A bulk donor with Weyl spin–orbit coupling

In effective atomic units, H = ½p² + 2σ·p − 1/r, with Pauli matrices σ. Enclose E, the second level with total angular momentum J = 1/2, in the 3D continuum.

Bounds are rounded outwards (lower ones down, upper ones up), and each ε up to which W ≥ 0 is proved is rounded down. Gaps and percentages come from the printed numbers.

Without the attraction, H₀ has the lowest band ½p² − √((2p_x)² + (2p_y)² + (2p_z)²). Its minimum is at |p| = 2, where the energy is E₀ = −2²/2 = −2.

Giving 0.1p² to the attraction puts its second level in this sector, n = 2, at −0.125/0.2. Then the band of H₀ − 0.1p² starts at −2²/1.6 = −2.5. Together, E ≥ −3.1250.

To prove E ≥ ε, show that H − ε has at most one negative eigenvalue. For a share t of the kinetic energy, write H − ε = [t(p² + λ²)/2 − 1/r] + W. The bracket is diagonal in the Sturmians, which are Coulomb functions with the common exponent λ and ⟨1/r⟩ = 1, here times i^ℓ. Its entries are tλn − 1, with n = radial nodes + ℓ + 1, so only the first few are negative. If W ≥ 0, then W ≥ WP(PWP)⁻¹PW for any projector P (Aronszajn), and with P on a few Sturmians that leaves a finite matrix.

Now P takes all Sturmians with n ≤ N. The upper bound is Rayleigh–Ritz's in the same shells, with its own λ, and both are checked in interval arithmetic.
N | functions | λ | t | lower | upper | gap/binding | seconds, given λ
2 | 3 | 2.3 | 0.17 | −2.86 | −0.1 | 7.8 | 0.008
3 | 5 | 2.3 | 0.14 | −2.70 | −1.67 | 2.9 | 0.008
5 | 9 | 2.3 | 0.103 | −2.51 | −2.16 | 1.0 | 0.009
7 | 13 | 2.3 | 0.086 | −2.418 | −2.293 | 0.36 | 0.008
10 | 19 | 2.3 | 0.075 | −2.366 | −2.341 | 0.071 | 0.008
14 | 27 | 2.3 | 0.073 | −2.3527 | −2.35074 | 0.0056 | 0.008
20 | 39 | 2.3 | 0.073 | −2.351637 | −2.351604 | 9.4e-5 | 0.01
28 | 55 | 2.3 | 0.073 | −2.35162098 | −2.35162086 | 3.4e-7 | 0.01
The binding energy obeys 0.35162086 ≤ E₀ − E ≤ 0.35162098, and relative gaps use its lower end. The earlier lower bound falls short of the best upper one by 220% (shared kinetic energy).

At N = 20 and λ = 2.3, a small t leaves more Sturmians with tλn < 1, and a large t makes W ≥ 0 fail sooner:
t | 1/(tλ) | W ≥ 0 is proved up to ε = | lower
0.007 | 62.1 | −2.0327 | none found
0.02 | 21.7 | −2.0938 | none found
0.04 | 10.9 | −2.1892 | −2.35174
0.073 | 5.96 | −2.3506 | −2.351637
0.14 | 3.11 | −2.6959 | −2.696

The best Ritz function's moments (uncertified) are ⟨1/r⟩ ≈ 0.593, ⟨r⟩ ≈ 2.20 and ⟨σ·p⟩ ≈ −2.06. The weights of ℓ = 0 and 1 are 0.5069 and 0.4931.

Other levels, bounded the same way:
sector | level | lower | upper | level − E ≥ | ≤
J = 3/2 | 1 | −2.72182 | −2.72181 | −0.37020 | −0.37018
J = 5/2 | 1 | −2.50001 | −2.49999 | −0.14839 | −0.14836
J = 1/2 | 1 | −3.38813 | −3.38811 | −1.03651 | −1.03648

Varying a factor on the coupling:
factor | E₀ | binding at least | at most
0.3 | −0.18 | 0.22148 | 0.22149
0.7 | −0.98 | 0.31120 | 0.31121
1 | −2 | 0.35162 | 0.35163
1.4 | −3.92 | 0.38716 | 0.38717